A wire network of nine cells at flux 3/10 per square

· · 1 2 ·
· · 3 2 ·
4 5 6 7 8
4 5 6 9 ·

Equal digits mark the unit squares of one cell, and thin wires follow the cells' outlines. With f = 3/10 flux quanta per square, bound the lowest eigenvalue λ of (−i d/ds − a)², where a is the vector potential along a wire and junctions are Kirchhoff. In a superconductor, λ sets the Little–Parks shift of Tc.

Bounds are rounded outwards (lower ones down, upper ones up). Percentages come from the printed bounds.

From the picture's lower left corner, the junctions are at A(3, 4), B(2, 3), C(3, 3), D(1, 2), E(2, 2), F(3, 2), G(4, 2), H(3, 1), I(4, 1), J(1, 0), K(2, 0), L(3, 0). A ring of length P whose flux is δ from an integer costs at least (2πδ/P)². Share out each wire's kinetic energy among rings:

cells enclosed | wires | P | flux | level | share | share×level ≥
1 | AB AC BC | 4 | 3/10 | 9π²/400 | 1/2 | 0.111
2 | AC AG CF FG | 6 | 3/5 | 4π²/225 | 1/2 | 0.087
3 | BC BE CF EF | 4 | 3/10 | 9π²/400 | 1/2 | 0.111
4 | DJ DJ′ | 6 | 3/5 | 4π²/225 | 1/2 | 0.087
5 | DE DJ EK JK | 6 | 3/5 | 4π²/225 | 1/2 | 0.087
6 | EF EK FH HL KL | 6 | 3/5 | 4π²/225 | 1/2 | 0.087
8 | GI GI′ | 4 | 3/10 | 9π²/400 | 1/2 | 0.111
9 | HI HL IL | 4 | 3/10 | 9π²/400 | 1/2 | 0.111
7, 8 | FG FH GI′ HI | 6 | 3/5 | 4π²/225 | 1/2 | 0.087
1, 2, 3, 4, 5, 6, 7, 9 | AB AG BE DE DJ′ GI IL JK KL | 16 | 18/5 | π²/400 | 1/2 | 0.012

No wire's shares may exceed 1 in all, and each wire collects share×level from every ring through it. The phase θ is for later.

wire | cells beside it | ℓ | θ = 2πf∫x dy | share used | cost per probability
AB | 1 | 2 | −6π/5 | 1 | 0.111 + 0.012 = 0.123
AC | 1, 2 | 1 | −9π/5 | 1 | 0.111 + 0.087 = 0.198
AG | 2 | 3 | −24π/5 | 1 | 0.087 + 0.012 = 0.099
BC | 1, 3 | 1 | 0 | 1 | 0.111 + 0.111 = 0.222
BE | 3 | 1 | −6π/5 | 1 | 0.111 + 0.012 = 0.123
CF | 2, 3 | 1 | −9π/5 | 1 | 0.087 + 0.111 = 0.198
DE | 5 | 1 | 0 | 1 | 0.087 + 0.012 = 0.099
DJ | 4, 5 | 2 | −6π/5 | 1 | 0.087 + 0.087 = 0.174
DJ′ | 4 | 4 | 0 | 1 | 0.087 + 0.012 = 0.099
EF | 3, 6 | 1 | 0 | 1 | 0.111 + 0.087 = 0.198
EK | 5, 6 | 2 | −12π/5 | 1 | 0.087 + 0.087 = 0.174
FG | 2, 7 | 1 | 0 | 1 | 0.087 + 0.087 = 0.174
FH | 6, 7 | 1 | −9π/5 | 1 | 0.087 + 0.087 = 0.174
GI | 7, 8 | 1 | −12π/5 | 1 | 0.111 + 0.012 = 0.123
GI′ | 8 | 3 | −3π | 1 | 0.111 + 0.087 = 0.198
HI | 7, 9 | 1 | 0 | 1 | 0.111 + 0.087 = 0.198
HL | 6, 9 | 1 | −9π/5 | 1 | 0.087 + 0.111 = 0.198
IL | 9 | 2 | −12π/5 | 1 | 0.111 + 0.012 = 0.123
JK | 5 | 1 | 0 | 1 | 0.087 + 0.012 = 0.099
KL | 6 | 1 | 0 | 1 | 0.087 + 0.012 = 0.099

The cheapest wire bounds the whole, so λ ≥ 0.099, set by AG, DE, DJ′, JK and KL. From above, London's trial state has constant modulus. If its phase winds (0, 1, 0, 1, 0, 1, 0, 0, 0) times around the cells, its loop currents 2πj obey Kirchhoff's equations, with lengths as resistances and winding − flux as the source:

4j₁ − j₂ − j₃ = −3/10
−j₁ + 6j₂ − j₃ − j₇ = 1 − 3/5
−j₁ − j₂ + 4j₃ − j₆ = −3/10
6j₄ − 2j₅ = 1 − 3/5
−2j₄ + 6j₅ − 2j₆ = −3/5
−j₃ − 2j₅ + 6j₆ − j₇ − j₉ = 1 − 3/5
−j₂ − j₆ + 4j₇ − j₈ − j₉ = −3/10
−j₇ + 4j₈ = −3/10
−j₆ − j₇ + 4j₉ = −3/10

Thus j ≈ (−0.0980, 0.0109, −0.1028, 0.0345, −0.0965, −0.0241, −0.1341, −0.1085, −0.1145), and Σj×(right side) ≈ 0.2338. Times 4π², over the total length 31, this gives λ ≤ 0.2978. The windings (0, 1, 0, 0, 1, 1, 0, 0, 0) give the next-lowest value, 0.3014.

Solving on each wire gives an exact count. The levels below k² number Σ⌊kℓ/π⌋ plus the negative pivots of the Hermitian matrix with diagonal Σ cot kℓ and off-diagonals −Σexp(iθ)/sin kℓ.

Here every kℓ is below π, so only the pivots count.

k | pivots, A to L | count
0.4932 | 2.61, 3.83, 2.80, 2.10, 2.50, 4.79, 2.17, 4.26, 1.81, 1.46, 1.63, 0.0059 | 0
0.4933 | 2.61, 3.83, 2.79, 2.10, 2.50, 4.78, 2.17, 4.26, 1.81, 1.46, 1.62, −0.00040 | 1

The count gives 0.243246 ≤ λ ≤ 0.243345. The rings reach 41% of that upper bound, and London's exceeds it by 22%.

The three methods at this and other fields:

flux f | rings' bound, best shares | λ | London's bound | windings
1/12 | 0.0530 | 0.0891 to 0.0892 | 0.0941 | (0, 0, 0, 0, 0, 0, 0, 0, 0)
1/6 | 0.0866 | 0.186 to 0.187 | 0.220 | (0, 0, 0, 0, 0, 1, 0, 0, 0)
1/4 | 0.125 | 0.213 to 0.214 | 0.242 | (0, 1, 0, 1, 0, 1, 0, 0, 0)
3/10 | 0.102 | 0.243246 to 0.243345 | 0.298 | (0, 1, 0, 1, 0, 1, 0, 0, 0)
1/3 | 0.0763 | 0.236 to 0.237 | 0.332 | (0, 1, 0, 1, 1, 1, 0, 0, 0)
5/12 | 0.0564 | 0.137 to 0.138 | 0.333 | (0, 1, 0, 1, 1, 1, 1, 0, 0)
1/2 | 0.0320 | 0.0906 to 0.0907 | 0.313 | (0, 1, 1, 1, 1, 1, 1, 0, 0)